The 5dπ level of C⁵⁺ beside an antiproton at R = 1.5 bohr

An electron in ℝ³ has H = −½Δ − 6/r_A + 1/r_B in atomic units, with A and B fixed 1.5 apart. In ξ = (r_A+r_B)/1.5 and η = (r_B−r_A)/1.5, 5dπ has axial angular momentum m = 1, 2 nodes in ξ and one node in η. We enclose the 5dπ eigenvalue E.

Bounds are rounded outwards (lower ones down, upper ones up). Gaps and percentages come from the printed numbers, unless stated otherwise.

At R = 0 the level is the 5d state of charge 5, at −1/2. At large R, 5dπ becomes A's n = 5 parabolic state with n₁ = 2, n₂ = 1, at −18/25.

With E = −(8/9)p², 2r_Ar_B(H−E) splits into
X = −∂(ξ²−1)∂ + 1/(ξ²−1) + p²(ξ²−1) − 7.5ξ on ξ > 1 and Y = −∂(1−η²)∂ + 1/(1−η²) + p²(1−η²) − 10.5η on |η| < 1.
Let α be X's third eigenvalue, and β Y's second. Both grow with p, and they cancel at the p of 5dπ. So any p and λ with α ≥ λ ≥ −β prove E ≥ −(8/9)p², and the reverse inequalities prove the reverse.

For a lower bound take p = 0.8 and λ = −6, and put ν = 7.5/2p = 75/16 and x = 1.6(ξ−1). Expand in Laguerre functions, f = √x e^(−x/2) Σ cₖLₖ⁽¹⁾(x), whose squared norms go as the binomials C(k+1,1). X is the diagonal 3.2(k+1) − ν(ν−1) − 7.5, plus D†D with D = x d/dx + x/2 − 59/16, minus 0.8/(x+3.2). D†D is a sum of squares that link neighbouring k. The last term is −1/4 plus more squares, since f²x/(x+3.2) is the minimum of (f−d)² + xd²/3.2 over a second series d with coefficients dₖ. Dropping the squares that reach k ≥ 5 can only lower X + 6. It leaves a diagonal tail ≥ 0.164 and this form, exact in the proof and rounded here:
−15.84c₀² − 25.27c₁² − 28.31c₂² − 24.94c₃² − 15.18c₄² + (3.188c₀ + 2c₁)² + 2(2.188c₁ + 3c₂)² + 3(1.188c₂ + 4c₃)² + 4(0.1875c₃ + 5c₄)² + 0.25(c₀ − d₀)² + 0.5(c₁ − d₁)² + 0.75(c₂ − d₂)² + (c₃ − d₃)² + 1.25(c₄ − d₄)² + 0.1563(d₀ − d₁)² + 0.4688(d₁ − d₂)² + 0.9375(d₂ − d₃)² + 1.563(d₃ − d₄)².
Gaussian elimination, here and below on the exact form, gives the pivots 0.406 (d₀), −5.58 (c₀), 1.07 (d₁), −4.26 (c₁), 1.97 (d₂), 33.8 (c₂), 3.04 (d₃), 18.0 (c₃), 2.00 (d₄), 84.6 (c₄). Each negative one counts an eigenvalue under λ, and with 2 negative pivots, α ≥ −6.

On series Σ (2l+1)uₗPₗ⁽¹⁾(η) of associated Legendre functions, Y − 6 has the form Σ C(l+1,2)[(2l+1)(l²+l−16.5)uₗ² + 10.5(l+2)(uₗ−uₗ₊₁)² + 0.64(l+2)(l+3)(uₗ−uₗ₊₂)²/(2l+3)]. Dropping the squares that reach l ≥ 6 leaves a tail ≥ 25.5 and this symmetric 5×5 band matrix:
l | diagonal | to l+1 | to l+2 | pivot
1 | −10.46 | −31.5 | −1.536 | −10.5
2 | 5.486 | −126 | −5.486 | 100
3 | 266.3 | −315 | −12.8 | 120
4 | 1265 | −630 | – | 401
5 | 2870 | – | – | 1768
With one negative pivot, β ≥ 6 and E ≥ −(8/9)(0.8)² ≥ −0.569.

For an upper bound keep every square, but set the coefficients with k ≥ 5 or l ≥ 6 to zero, which can only raise α and β. At p = 0.755, λ = −6.25 and ν = 750/151, X + 6.25 gives
−18.18c₀² − 30.33c₁² − 36.43c₂² − 36.49c₃² − 30.52c₄² + (3.467c₀ + 2c₁)² + 2(2.467c₁ + 3c₂)² + 3(1.467c₂ + 4c₃)² + 4(0.4669c₃ + 5c₄)² + 5(−0.5331c₄)² + 0.25(c₀ − d₀)² + 0.5(c₁ − d₁)² + 0.75(c₂ − d₂)² + (c₃ − d₃)² + 1.25(c₄ − d₄)² + 0.1656(d₀ − d₁)² + 0.4967(d₁ − d₂)² + 0.9934(d₂ − d₃)² + 1.656(d₃ − d₄)² + 2.483d₄²,
with pivots 0.416 (d₀), −6.06 (c₀), 1.10 (d₁), −6.07 (c₁), 2.03 (d₂), 23.9 (c₂), 3.14 (d₃), 0.320 (c₃), 4.31 (d₄), −209 (c₄), so α < −6.25. Y − 6.25 gives Σ C(l+1,2)[(2l+1)(l²+l−16.75)uₗ² + 10.5(l+2)(uₗ−uₗ₊₁)² + 0.570025(l+2)(l+3)(uₗ−uₗ₊₂)²/(2l+3)]:
l | diagonal | to l+1 | to l+2 | pivot
1 | −11.38 | −31.5 | −1.368 | −11.4
2 | 1.136 | −126 | −4.886 | 88.3
3 | 254.3 | −315 | −11.40 | 85.3
4 | 1264 | −630 | – | 50.2
5 | 3967 | – | – | −5050
With 2 negative pivots, β < 6.25 and E < −0.506.

Keeping N Laguerre and L Legendre terms, and tuning p, gives these bounds on E. The spreads are the distances between the two bounds on α, and on β, at the true p.
N | L | α spread | β spread | lower | upper | gap/(−E) | time
0 | 0 | – | – | −1.74 | none | – | 7 ms
4 | 3 | 6 | 3 | −0.698 | −0.482 | 42% | 10 ms
5 | 5 | 3 | 0.04 | −0.562 | −0.509 | 10% | 9 ms
6 | 5 | 0.0002 | 0.04 | −0.5116 | −0.5099 | 0.33% | 9 ms
6 | 7 | 0.0002 | 3×10⁻⁵ | −0.5100897 | −0.5100834 | 0.0012% | 7 ms
8 | 9 | 4×10⁻⁶ | 3×10⁻⁹ | −0.51008811 | −0.51008796 | 2.9×10⁻⁵% | 9 ms
10 | 9 | 2×10⁻⁷ | 3×10⁻⁹ | −0.5100880768 | −0.5100880689 | 1.5×10⁻⁶% | 9 ms
The first row, with no squares, solves 12p + 3.75/p − 14.0625/p² = 12.25. With long cuts but one whole group of squares omitted, the bound is −1.07 without 10.5(1−η) (110% too low), −0.862 without D†D (69% too low), −0.526 without p²(1−η²) (3.1% too low) and −0.5139 without the differences of the dₖ (0.75% too low).

Uncertified, the eigenfunctions of X and Y for 5dπ have ⟨ξ⟩ = 3.863, ⟨ξ²⟩ = 25.96, ⟨η⟩ = 0.149 and ⟨η²⟩ = 0.275. So ⟨1/r_A⟩ = (4/3)(3.863 + 0.149)/(25.96 − 0.275) = 0.208, ⟨1/r_B⟩ = (4/3)(3.863 − 0.149)/(25.96 − 0.275) = 0.193. Their unrounded values give ⟨−½Δ⟩ = 0.547 and, by the virial theorem, dE/dR = −0.025.

Changing the number of η nodes from 1, cuts that reach a gap of 0.01% before rounding give:
level | ξ, η nodes | p | N | L | E
4pπ | 2, 0 | 0.99 | 6 | 6 | [−0.87788, −0.87785]
5dπ | 2, 1 | 0.76 | 6 | 7 | [−0.51009, −0.51008]
6fπ | 2, 2 | 0.62 | 10 | 7 | [−0.34203, −0.34202]
7gπ | 2, 3 | 0.53 | 13 | 8 | [−0.25274, −0.25272]
8hπ | 2, 4 | 0.47 | 17 | 8 | [−0.19440, −0.19438]